⁶¹Zn in the f7/2–p3/2 shell model with a Gaussian force

⁶¹Zn is modelled as ten protons and eleven neutrons outside an inert ⁴⁰Ca core, in the finite basis of the orbits 0f7/2 and 1p3/2 at ε = 0 and 2.1 MeV. They interact only through the force v exp(−r₁₂²/(0.8 b)²), for oscillator orbitals of length b, with v = −48, −32, 0 and 0 MeV in triplet-even, singlet-even, triplet-odd and singlet-odd states. Bound the ground-state energy E, the lowest of 90 levels.

Bounds are rounded outwards (lower ones down, upper ones up). Gaps come from the printed numbers, and each set of other percentages is rounded to sum to 100%, counting any unlisted rest.

Diagonal elements of the interaction V, in MeV:
f7/2–f7/2, J = 0…7: −1.53, −1.30, −0.52, −0.82, −0.27, −0.81, −0.18, −1.86
f7/2–p3/2, J = 2…5: −0.79, −0.91, −0.30, −1.77 (T = 0) and −0.78, −0.09, −0.28, 0 (T = 1)
p3/2–p3/2, J = 0…3: −1.25, −1.17, −0.37, −1.66
Between J = 0 pairs in f7/2, p3/2, V ≈ [−1.53, −0.55; −0.55, −1.25].

Average over all determinants of protons (f7/2)⁸ (p3/2)², neutrons (f7/2)⁸ (p3/2)³. Pair counts times means of the unrounded V, isospin 0 then 1, are 36·(−1.2878) + 84·(−0.3160) for f7/2–f7/2, 20·(−1.0165) + 60·(−0.2194) for f7/2–p3/2 and 3.75·(−1.5116) + 6.25·(−0.5162) for p3/2–p3/2. With Σε = 10.5, this centroid gives E ≤ −104.79.

H is the sum over 210 pairs of V + (ε₁ + ε₂)/20, whose lowest eigenvalues, with their (J, T), are at least −2.013 (5, 0), −1.884 (0, 1), −1.861 (3, 0) and −1.858 (7, 0). So E ≥ 210·(−2.013) ≥ −422.73. By Sasaki's bound one pair state holds at most (21 − 1)/2 = 10 pairs, so filling the multiplets gives E ≥ 110·(−2.013) + 30·(−1.884) + 70·(−1.861) ≥ −408.22.

Minimizing ⟨H⟩ over two-body density matrices that obey necessary conditions gives a lower bound. Coupled to good angular momentum, the matrix has 30 entries, with ⟨T²⟩ ≥ 3/4. D, Q and G require ⟨O†O⟩ ≥ 0 for O = aa, a†a† and a†a, and T1 and T2 require ⟨O†O + OO†⟩ ≥ 0 for a†a†a† and a†a†a, in blocks labelled by the rank and isospin of O. Where a row's optimum clearly violates a block not yet imposed, one is named.
conditions | blocks, largest size | E ≥ | gap | violated eigenvalue | time
D | 12, 3 | −403.26 | 21373% | G(1, 0): −14 | 10 ms
DQ | 24, 3 | −106.87 | 50% | G(3, 0): −0.015 | 40 ms
DG | 28, 4 | −109.56 | 243% | Q(4, 0): −0.18 | 30 ms
DQG | 40, 4 | −106.73 | 40% | T2(3/2, 1/2): −0.15 | 30 ms
+T1 | 58, 12 | −106.70 | 37% | T2(3/2, 1/2): −0.11 | 0.1 s
+T2 | 79, 34 | −106.52 | 24% | – | 0.4 s
From above, Hartree–Fock (0.1 s) gives −105.55 and diagonalization (90 states, 40 ms) gives −106.18. So −106.52 ≤ E ≤ −106.18 MeV, with the lower bound from the +T2 row, whose own certificate isn't printed. Gaps to that upper bound are shares of 1.39 MeV, the trial state's gain below the centroid.

In the trial state, the DQG certificate's squares make up its gap of 0.55 MeV (G 58%, Q 42%). Of its 16 G blocks, these matter most. Listed, from unrounded values, are the lowest eigenvalue at the DQ optimum, the MeV lost if the block is dropped, its squares' value in the trial state, and the main transitions in its leading square.
block | eigenvalue | loss | value | transitions
(3, 0) | −0.01 | 0.082 | 0.27 | 53% p3/2→f7/2, 26% p3/2→p3/2, 20% f7/2→f7/2
(1, 0) | −0.01 | 0.0087 | 0.02 | 100% f7/2→f7/2

The orbits' occupations (uncertified), and the number of pairs in the fullest J = 0 isotriplet, with I the total spin:
optimum | f7/2 | p3/2 | pairs | ⟨I²⟩
DQ | 15.78 | 5.22 | 3.26 | 4.1
DQG | 15.82 | 5.18 | 3.13 | 6.3
+T1 | 15.77 | 5.23 | 3.16 | 5.4
+T2 | 15.84 | 5.16 | 3.07 | 3.6
Hartree–Fock | 15.96 | 5.04 | 2.99 | 7.7
diagonalization | 15.88 | 5.12 | 3.01 | 3.8

Neighbouring nuclei, with the same H, have these two lower bounds and upper bound:
nucleus | DQG | +T2, proton number fixed exactly | E ≤
⁵⁹Zn | −92.45 | −91.67 | −91.13
⁶⁰Zn | −100.00 | −99.75 | −99.69
⁶¹Zn | −106.73 | −106.23 | −106.18
For ⁶¹Zn itself, fixing the proton number sharpens the result to E ≥ −106.23 MeV. Removing a neutron from ⁶¹Zn changes E by 6.43 to 6.54 MeV.